Barta bounds for the 4pσ level of NC¹²⁺ at R = 2.5

An electron in ℝ³ has H = −½Δ − 7/r_A − 6/r_B in atomic units, with A and B fixed 2.5 apart. With ξ = (r_A+r_B)/2.5 and η = (r_B−r_A)/2.5, 4pσ is f(ξ)g(η), where f has 2 nodes and g has one node. We enclose its energy E without any integral.

Bounds are rounded outwards (lower ones down, upper ones up). Gaps come from the printed bounds.

For E = −(8/25)p², 2r_Ar_B(H−E) acts on fg as the sum of
X = −(ξ²−1)∂² − 2ξ∂ + p²(ξ²−1) − 32.5ξ and Y = −(1−η²)∂² + 2η∂ + p²(1−η²) − 2.5η.
X's third eigenvalue α and Y's second β grow with p and cancel at 4pσ, so α + β ≥ 0 at some p proves E ≥ −(8/25)p². Barta's inequality, applied between the nodes, keeps them within the ranges of Xf/f and Yg/g for trial functions with the right numbers of nodes. These ratios have poles unless Xf and Yg vanish at the nodes.

From below, take p = 3.49, t = (ξ−1)/(ξ+1) in [0,1), and f = (ξ+1)^(3.66) e^(−3.49ξ)h(t). Then Xf/f has the term (6.98×4.66 − 32.5)ξ ≥ 0.0268, and the rest is −29.207 − 13.396t − [t(1−t)²h″ + (1 − 8.64t − 6.32t²)h′]/h. Put h = (t−0.055)(t−0.246)exp(∫v dt) with v ≈ 0.068 + 0.354t, which makes Xf vanish at 0.055 and 0.246. That makes the rest
−7.028 − 3.405t + 6.498t² + 0.434t³ + 0.202t⁴ − 0.125t⁵,
whose turning and end values are −7.028 at t = 0, −7.466 at 0.25 and −3.425 at 1. Adding the ξ term's 0.0268, α ≥ −7.44.
Put g = (η−0.69)exp(∫v dη) with v = ℓ + (η−0.69)(2.03), where ℓ ≈ 1.317 has the least degree that makes Yg vanish at 0.69. Then Yg/g = 12.180 − 2.5η − 12.180η² − (1−η²)(2.037 − 0.340η + 4.121η²) + 2η(−0.084 + 2.03η) − (0.242 − 2.634η − 4.06η²), the last bracket coming from differentiating the factor (η−0.69). That is
9.901 + 0.306η − 6.144η² − 0.340η³ + 4.121η⁴,
whose turning and end values are 7.911 at η = −1, 7.561 at −0.85, 9.904 at 0.02, 7.652 at 0.88 and 7.844 at 1. So β ≥ 7.56, α + β ≥ 0.12, and E ≥ −(8/25)(3.49)² ≥ −3.898. Here and below, coefficients are shown rounded, but each step and value uses the exact ones.

From above, take p = 3.4, and f = (ξ+1)^(3.77) e^(−3.4ξ)h(t). Then Xf/f has the term (6.8×4.77 − 32.5)ξ ≤ −0.064, and the rest is −29.406 − 14.213t − [t(1−t)²h″ + (1 − 8.06t − 6.54t²)h′]/h. Put h = (t−0.059)(t−0.256)exp(∫v dt) with v ≈ 0.301 − 0.439t, which makes Xf vanish at 0.059 and 0.256. That makes the rest
−8.851 + 3.554t − 6.441t² − 1.486t³ + 0.649t⁴ − 0.193t⁵,
whose turning and end values are −8.851 at t = 0, −8.386 at 0.26 and −12.767 at 1. Adding the ξ term's −0.064, α ≤ −8.44.
Put g = (η−0.18)exp(∫v dη) with v = ℓ + (η−0.18)(1.85), where ℓ ≈ 0.186 has the least degree that makes Yg vanish at 0.18. Then Yg/g = 11.56 − 2.5η − 11.56η² − (1−η²)(1.872 − 0.544η + 3.423η²) + 2η(−0.147 + 1.85η) − (1.633 − 0.372η − 3.7η²)
= 8.055 − 1.878η − 5.711η² − 0.544η³ + 3.423η⁴,
whose turning and end values are 8.189 at η = −1, 7.564 at −0.75, 8.215 at −0.18 and 3.345 at 1. So β ≤ 8.22, α + β ≤ −0.22, and E ≤ −(8/25)(3.4)² ≤ −3.69.

At p = 3.49, α's floor −7.44 becomes −14.12 with the node 0.055 at 0.045, −129.42 with the node 0.055 at 0.065, −66.43 with the node 0.246 at 0.236 and −9.82 with the node 0.246 at 0.256. At p = 3.49, β's floor 7.56 becomes 6.63 with the node 0.69 at 0.64, 7.37 with the node 0.69 at 0.74 and 1.04 without the coefficient 2.03. Without (ξ+1)^(3.66), Xf/f would fall like −25.52ξ and give no bound.

Tuning p, the nodes and the polynomials in the two exponents, of the listed degrees in t and η, gives these bounds on E. It starts from a fit to the finite-difference results below. The slack is how far the floors lie under α and β at the true p.
degrees | lower | upper | gap/(−E) | slack under α, β | time
2, 1 | −4.58 | −3.26 | 35% | 0.001, 5 | 0.2 s
2, 2 | −3.857 | −3.756 | 2.6% | 0.001, 0.3 | 0.2 s
3, 3 | −3.8240 | −3.8153 | 0.23% | 6×10⁻⁶, 0.05 | 0.1 s
3, 4 | −3.8246 | −3.8154 | 0.24% | 6×10⁻⁶, 0.06 | 0.2 s
4, 5 | −3.8185 | −3.8169 | 0.042% | <10⁻⁶, 0.007 | 0.2 s
5, 7 | −3.81784 | −3.81746 | 0.010% | <10⁻⁶, 0.002 | 0.2 s
6, 9 | −3.817663 | −3.817580 | 0.0022% | <10⁻⁶, 0.0003 | 0.2 s

Finite differences, uncertified, give E ≈ −3.81762 and α = −β ≈ −7.816, with f vanishing at t ≈ 0.057 and 0.250 and g vanishing at η ≈ 0.695.